Consistent marginals for the spin-1 Ising chain with rhombic anisotropy and a field along z

Each site n ∈ ℤ has a spin Sₙ of length 1 (ħ = 1), and

H = Σₙ [SˣₙSˣₙ₊₁ − [(Sˣₙ)² − (Sʸₙ)²] − 2 Sᶻₙ].

Bound the ground-state energy per site, e, by requiring a cluster's density matrix to look translation invariant.

Gaps and percentages come from the printed, rounded numbers, unless stated otherwise.

On S₁S₂S₃, sharing each term equally among its copies gives

K = (1/2) (Sˣ₁Sˣ₂ + Sˣ₂Sˣ₃) − (1/3) [(Sˣ₁)² − (Sʸ₁)² + (Sˣ₂)² − (Sʸ₂)² + (Sˣ₃)² − (Sʸ₃)²] − (2/3) (Sᶻ₁ + Sᶻ₂ + Sᶻ₃),

whose translates add up to H. The sectors of K begin at −2.4249 for even parity of the number of steps down from all spins up and −2.124 for odd. So e ≥ −2.4249 (bounds are verified and rounded outwards). Averaged over translations, the true state has the same reduced density matrix (marginal) on S₁S₂ and S₂S₃, and minimizing ⟨K⟩ under that condition raises the bound to −2.3989. To see what matters, each row below requires one more operator to have the same mean on all its copies in the cluster. Each was picked for its gain and simplicity, from up to 13 tried at that step.

operator | copies' means in the previous optimal density matrix | e ≥ | part of the full gain so far | lost if only this row is dropped (from unrounded values)
(Sᶻₙ)² | 0.928, 0.882, 0.928 | −2.4007 | 93% | 0.2%
Sᶻₙ | 0.780, 0.749, 0.780 | −2.3997 | 97% | 3%
(Sˣₙ)² − (Sʸₙ)² | 0.485, 0.482, 0.485 | −2.3989 | 100% | 3%

The multipliers of these conditions add terms that cancel between translates. Rounded, they give the certificate

K′ = 0.5 Sˣ₁Sˣ₂ + 0.5 Sˣ₂Sˣ₃ − 0.05 [(Sˣ₁)² − (Sʸ₁)²] − 0.9 [(Sˣ₂)² − (Sʸ₂)²] − 0.05 [(Sˣ₃)² − (Sʸ₃)²] − 0.2 Sᶻ₁ − 1.6 Sᶻ₂ − 0.2 Sᶻ₃ − 0.15 (Sᶻ₁)² + 0.3 (Sᶻ₂)² − 0.15 (Sᶻ₃)².

The sectors of K′ begin at −2.3997 for even parity and −2.226 for odd. So e ≥ −2.3997. The last row's −2.3989 uses the multipliers before rounding, in a separate certificate.

On S₁…S₄, equal shares give −2.4078, and equal marginals on S₁S₂S₃ and S₂S₃S₄ give −2.3796.

operator | copies' means in the previous optimal density matrix | e ≥ | part of the full gain so far | lost if only this row is dropped (from unrounded values)
(Sᶻₙ)² | 0.940, 0.892, 0.892, 0.940 | −2.3879 | 71% | under 0.1%
SˣₙSˣₙ₊₁ | −0.37, −0.29, −0.37 | −2.3820 | 91% | 26%
Sᶻₙ | 0.797, 0.759, 0.759, 0.797 | −2.3803 | 98% | 3%
(Sˣₙ)² − (Sʸₙ)² | 0.482, 0.479, 0.479, 0.482 | −2.3796 | 100% | 2%

Rounded, the multipliers of these conditions give

K″ = 0.28 Sˣ₁Sˣ₂ + 0.5 Sˣ₂Sˣ₃ + 0.22 Sˣ₃Sˣ₄ − 0.04 [(Sˣ₁)² − (Sʸ₁)²] − 0.525 [(Sˣ₂)² − (Sʸ₂)²] − 0.46 [(Sˣ₃)² − (Sʸ₃)²] + 0.025 [(Sˣ₄)² − (Sʸ₄)²] − 0.115 Sᶻ₁ − Sᶻ₂ − 0.885 Sᶻ₃ − 0.045 (Sᶻ₁)² + 0.075 (Sᶻ₂)² + 0.04 (Sᶻ₃)² − 0.07 (Sᶻ₄)².

The sectors of K″ begin at −2.37971 for even parity and −2.348 for odd. So e ≥ −2.3798. The last row's −2.3796 uses the multipliers before rounding, in a separate certificate.

Matrix-product states of bond dimension χ give e ≤ −2.3645 (χ = 2) and −2.3650 (χ = 4 to 32). The best product state found has −2.2829, so the correlation energy is about 0.0821. The table's three lower bounds impose no condition, equal means for the terms of H, and equal marginals. The gap from the third to −2.3650 is given relative to the correlation energy.

cluster | states | no condition | terms of H | marginals | gap | time
S₁S₂ | 9 | −2.466 | −2.466 | −2.466 | 123% | 0.03 s
S₁S₂S₃ | 27 | −2.4249 | −2.3989 | −2.3989 | 41% | 0.04 s
S₁…S₄ | 81 | −2.4078 | −2.3796 | −2.3796 | 18% | 0.07 s
S₁…S₅ | 243 | −2.3982 | −2.3721 | −2.3721 | 8.6% | 2 s

Hence −2.3721 ≤ e ≤ −2.3650. The lower bound comes from the marginals on S₁…S₅, by a separate certificate that is not printed. On S₁…S₅, operators outside H add nothing to the digits of −2.3721.

uncertified mean | optimum on 3 spins | on 5 | trial state
SˣₙSˣₙ₊₁ | −0.372 | −0.318 | −0.285
(Sˣₙ)² − (Sʸₙ)² | 0.485 | 0.479 | 0.478
Sᶻₙ | 0.771 | 0.787 | 0.801
(Sᶻₙ)² | 0.911 | 0.922 | 0.933

The optimum has entropy under 0.01 bits on S₁S₂S₃ but 0.44 on S₁S₂, a drop that no translation-invariant state can have. On S₁…S₅ the drop is 0.40 bits.

With coefficient g on O = Sᶻₙ, equal marginals within S₁…S₄ and freshly optimized trial states with χ ≤ 16 give:

g | e ≥ | e ≤ | product state | gap | ⟨O⟩ at the optimum | in the trial state
−0.5 | −1.6158 | −1.6091 | −1.6072 | 353% | 0.193 | 0.183
−1 | −1.7649 | −1.7484 | −1.7415 | 239% | 0.407 | 0.378
−2 | −2.3796 | −2.3650 | −2.2829 | 18% | 0.781 | 0.801
−3 | −3.2381 | −3.2341 | −3.1623 | 5.6% | 0.910 | 0.915
−4 | −4.1727 | −4.1712 | −4.1231 | 3.1% | 0.953 | 0.954